H₆⁵⁺ as a trigonal prism: a lower bound from the local energy of a combination of Slater functions

An electron moves around these fixed nuclei, with positions (x, y, z) in bohr:
  1: charge 1 at (1.62, 0, 1.4)
  2: charge 1 at (−0.81, 1.4, 1.4)
  3: charge 1 at (−0.81, −1.4, 1.4)
  4: charge 1 at (1.62, 0, −1.4)
  5: charge 1 at (−0.81, 1.4, −1.4)
  6: charge 1 at (−0.81, −1.4, −1.4)
E is the ground-state energy. In atomic units, without the constant repulsion between the nuclei, H = −∇²/2 + V, where V is the sum over the nuclei of −(charge)/(distance from the nucleus). Write Δ for ∇².
A variational calculation with many Gaussians gives E ≈ −2.4231 (computed). The task is to prove a lower bound without a basis set.

Terms that are alike share a coefficient, and are written as sums:
  Σ is over all the nuclei
  Σ_K is over the pairs (1, 2), (1, 3), (2, 3), (4, 5), (4, 6) and (5, 6), 2.8 apart
  Σ_L is over the pairs (1, 4), (2, 5) and (3, 6), 2.8 apart
  Σ_M is over the pairs (1, 5), (1, 6), (2, 4), (2, 6), (3, 4) and (3, 5), 4.0 apart
  Σ_U is over the triples (1, 2, 4), (1, 3, 4), (2, 1, 5), (2, 3, 5), (3, 1, 6), (3, 2, 6), (4, 5, 1), (4, 6, 1), (5, 4, 2), (5, 6, 2), (6, 4, 3) and (6, 5, 3)
Inside a sum, a, b and d are the electron's distances from the first, second and third nucleus. So |∇a| = 1 and Δa = 2/a, and c = ∇a·∇b is the cosine of the angle between the directions to the two nuclei. Also r² = x² + y² + z².

For a positive function P, which may have cusps but no kink across a surface, the local energy of φ = P is
  W = Hφ/φ = V − ΔP/(2P).
For any state ψ, integration by parts gives ⟨ψ|H − W|ψ⟩ = ∫|∇ψ − ψ∇φ/φ|²/2 ≥ 0, so E ≥ inf W (Barta's inequality). If P is a linear combination of fixed functions, W ≥ a given bound is one linear constraint on the coefficients for each point, so the best bound comes from linear programs, and needs no integrals. Only a few constraints are active. Adding a multiple of f to P changes W at the rate ((V − W)f − Δf/2)/P. The sum of these rates, weighted by the active constraints' Lagrange multipliers, is the rate at which the best bound starts to change, so it gives the coefficient's sign. The exception is an f that outgrows P far away, as a negative coefficient would then make P negative. Limits are for ε → 0⁺. Where W diverges, the constraint is that its leading coefficient is not negative, and the rates are those of that coefficient. The rates use the printed coefficients. Multipliers and optimized values are only computed. The multipliers add up to 1, apart from those where W diverges, and negligible ones are left out. “Proved” means that P > 0 and W ≥ the bound were verified for all configurations by interval arithmetic on boxes, with 1/r as a coordinate far away, and with each pole bounded through its coefficient. Proved bounds are rounded down, and the gaps and their percentages come from the bounds and E as printed.

Far away, W tends to −k²/2 if P falls off as exp(−kr), so the bound can only approach E if k ≤ √(−2E) ≈ 2.20. Start with equal orbitals on all the nuclei, P = Σ(exp(−2.1a)). At a nucleus, W has a pole with coefficient 2.1/P minus the charge. For one nucleus of each kind:
  nucleus 1: P ≈ 1.009, coefficient 1.081
No pole is negative, and E ≥ −4.03 is proved, which leaves a gap of 1.6 to the computed E. W is lowest at (0, 0, 0), 2.1 from nuclei 1, 2, 3, 4, 5 and 6, which is constraint (1).

Each new term comes from a scan of simple ones, with exponents and constants sized from the variational calculation. Every candidate in turn is added, with all the coefficients roughly optimized, and is set aside if that fails or makes them very large. One of the rest is picked by how close its bound comes to the computed E, with a penalty for a long formula. The other candidates shown are sampled afterwards, favouring those that gain, but leaving out any that beat it or nearly tie. Pairs of the candidates shown are tried too, though some may be skipped. A pair is kept only if it looks clearly better than those tried that include the term picked and have no tiny coefficient. The search also tries dropping a term that it added earlier. These tries are reported only when they are adopted.

Round 1. About 80 candidates are tried for a term βf, including these:
  f = Σ_L(exp(−2.1b)/(2 + a) + exp(−2.1a)/(2 + b)), Δf = Σ_L((−4.2/(a(2 + b)) + 4.41/(2 + b) − 2/(b(2 + b)²) + 4.2c/(2 + b)² + 2/(2 + b)³) exp(−2.1a) + (−4.2/(b(2 + a)) + 4.41/(2 + a) − 2/(a(2 + a)²) + 4.2c/(2 + a)² + 2/(2 + a)³) exp(−2.1b)).
  f = Σ_L((a² − b²) exp(−6a) + (b² − a²) exp(−6b)), Δf = Σ_L((−36a + 12b²/a + 36a² − 36b² + 24bc) exp(−6a) + (12a²/b − 36b − 36a² + 24ac + 36b²) exp(−6b)).
  f = Σ_U((a + b + d) exp(−0.7a − 0.7b − 0.7d)). It outgrows P far away, so β ≥ 0.
  f = Σ_L((a² − b²) exp(−3a) + (b² − a²) exp(−3b)), Δf = Σ_L((−18a + 6b²/a + 9a² − 9b² + 12bc) exp(−3a) + (6a²/b − 18b − 9a² + 12ac + 9b²) exp(−3b)).
  f = Σ_M((a² − b²) exp(−3a) + (b² − a²) exp(−3b)), Δf = Σ_M((−18a + 6b²/a + 9a² − 9b² + 12bc) exp(−3a) + (6a²/b − 18b − 9a² + 12ac + 9b²) exp(−3b)).
  f = Σ_U(abd exp(−0.7a − 0.7b − 0.7d)). It outgrows P far away, so β ≥ 0.
With all the coefficients optimized again:
  f | rate at (1) | best β | bound
  Σ_L(exp(−2.1b)/(2 + a) + exp(−2.1a)/(2 + b)) | −0.0045 | no gain (meaning under about 1% of what is left to gain)
  Σ_L((a² − b²) exp(−6a) + (b² − a²) exp(−6b)) | 0.0052 | no gain
  Σ_U((a + b + d) exp(−0.7a − 0.7b − 0.7d)) | 22 | 1.9 | −2.63
  Σ_L((a² − b²) exp(−3a) + (b² − a²) exp(−3b)) | 1.6 | 0.070 | −3.92
  Σ_M((a² − b²) exp(−3a) + (b² − a²) exp(−3b)) | 6.4 | 0.017 | −3.92
  Σ_U(abd exp(−0.7a − 0.7b − 0.7d)) | 36 | 0.21 | −2.96
Keep Σ_U((a + b + d) exp(−0.7a − 0.7b − 0.7d)), so that P = Σ(exp(−2.1a)) + β Σ_U((a + b + d) exp(−0.7a − 0.7b − 0.7d)).
With β = 2, E ≥ −2.63 is proved, which leaves a gap of 0.21.
At the optimum, the active constraint is:
  (1) (−0.5, 0.9, 2), 0.84 from nucleus 2: multiplier 1

Round 2. About 70 candidates are tried for a term γf, including these:
  f = Σ_K((a + b) exp(−1.05a − 1.05b)), Δf = Σ_K((2/a − 2.1(a + b)/a + 2/b − 2.1(a + b)/b − 4.2(1 + c) + 2.205(1 + c)(a + b)) exp(−1.05a − 1.05b)).
  f = Σ_U(exp(−0.7a − 0.7b − 0.7d)).
  f = exp(−3√(5 + r²)), Δf = (9r²/(5 + r²) + 3r²/((5 + r²)√(5 + r²)) − 9/√(5 + r²)) exp(−3√(5 + r²)).
  f = Σ_K(ab exp(−1.5a − 1.5b)), Δf = Σ_K((2a/b + 2b/a − 6a − 6b + 2c + 4.5ab − 3ac − 3bc + 4.5abc) exp(−1.5a − 1.5b)).
With all the coefficients optimized again:
  f | rate at (1) | best γ | bound
  Σ_K((a + b) exp(−1.05a − 1.05b)) | 0.17 | 1.1 | −2.527
  Σ_U(exp(−0.7a − 0.7b − 0.7d)) | −0.0084 | −1.8 | −2.620
  exp(−3√(5 + r²)) | −0.00011 | −160 | −2.609
  Σ_K(ab exp(−1.5a − 1.5b)) | 0.031 | 1.8 | −2.583
Keep Σ_K((a + b) exp(−1.05a − 1.05b)), so that P = Σ(exp(−2.1a)) + β Σ_U((a + b + d) exp(−0.7a − 0.7b − 0.7d)) + γ Σ_K((a + b) exp(−1.05a − 1.05b)).
With γ = 1 and β = 1.2, E ≥ −2.527 is proved, which leaves a gap of 0.10.
At the optimum, the active constraint is:
  (1) (−1.4, 2.4, 1.6), 1.2 from nucleus 2: multiplier 1

Round 3. About 70 candidates are tried for a term δf, including these:
  f = r² exp(−2.1√(5 + r²)), Δf = (6 + 4.41r⁴/(5 + r²) + 2.1r⁴/((5 + r²)√(5 + r²)) − 14.7r²/√(5 + r²)) exp(−2.1√(5 + r²)). It outgrows P far away, so δ ≥ 0.
  f = Σ(exp(−3a)), Δf = Σ((9 − 6/a) exp(−3a)).
  f = Σ_L(exp(−1.05a − 1.05b)/(a + b)), Δf = Σ_L((−2.1/(a(a + b)) − 2.1/(b(a + b)) + 2.205(1 + c)/(a + b) − 2/(a(a + b)²) − 2/(b(a + b)²) + 4.2(1 + c)/(a + b)² + 4(1 + c)/(a + b)³) exp(−1.05a − 1.05b)).
  f = Σ_L((a + b)² exp(−1.05a − 1.05b)), Δf = Σ_L((4(a + b)/a − 2.1(a + b)²/a + 4(a + b)/b − 2.1(a + b)²/b + 4(1 + c) − 8.4(1 + c)(a + b) + 2.205(1 + c)(a + b)²) exp(−1.05a − 1.05b)). It outgrows P far away, so δ ≥ 0.
With all the coefficients optimized again:
  f | rate at (1) | best δ | bound
  r² exp(−2.1√(5 + r²)) | 0.0037 | 1.6 | −2.522
  Σ(exp(−3a)) | −0.16 | −0.34 | −2.491
  Σ_L(exp(−1.05a − 1.05b)/(a + b)) | −0.0053 | −0.65 | −2.523
  Σ_L((a + b)² exp(−1.05a − 1.05b)) | 0.50 | 0.017 | −2.520
Keep Σ(exp(−3a)), so that P = Σ(exp(−2.1a)) + β Σ_U((a + b + d) exp(−0.7a − 0.7b − 0.7d)) + γ Σ_K((a + b) exp(−1.05a − 1.05b)) + δ Σ(exp(−3a)).
With δ = −0.34, γ = 0.87 and β = 1.13, E ≥ −2.491 is proved, which leaves a gap of 0.068.

So far, P = Σ(exp(−2.1a)) + 1.13 Σ_U((a + b + d) exp(−0.7a − 0.7b − 0.7d)) + 0.87 Σ_K((a + b) exp(−1.05a − 1.05b)) − 0.34 Σ(exp(−3a))
gives E ≥ −2.491. The gap is 2.8% of the binding energy, −E.

The search went further, and tried other values of k. Those steps are left out, as each gained little or was not proved, but they did lead to a better bound. The best one proved is E ≥ −2.485, which leaves a gap of 0.062, and comes from
  P = Σ(exp(−2.1a)) + 1.44 Σ_U((a + b + d) exp(−0.7a − 0.7b − 0.7d)) + 1.1 Σ_K((a + b) exp(−1.05a − 1.05b)) − 0.31 Σ(exp(−3a)) + 0.1 Σ_K((a − b)² exp(−1.05a − 1.05b)).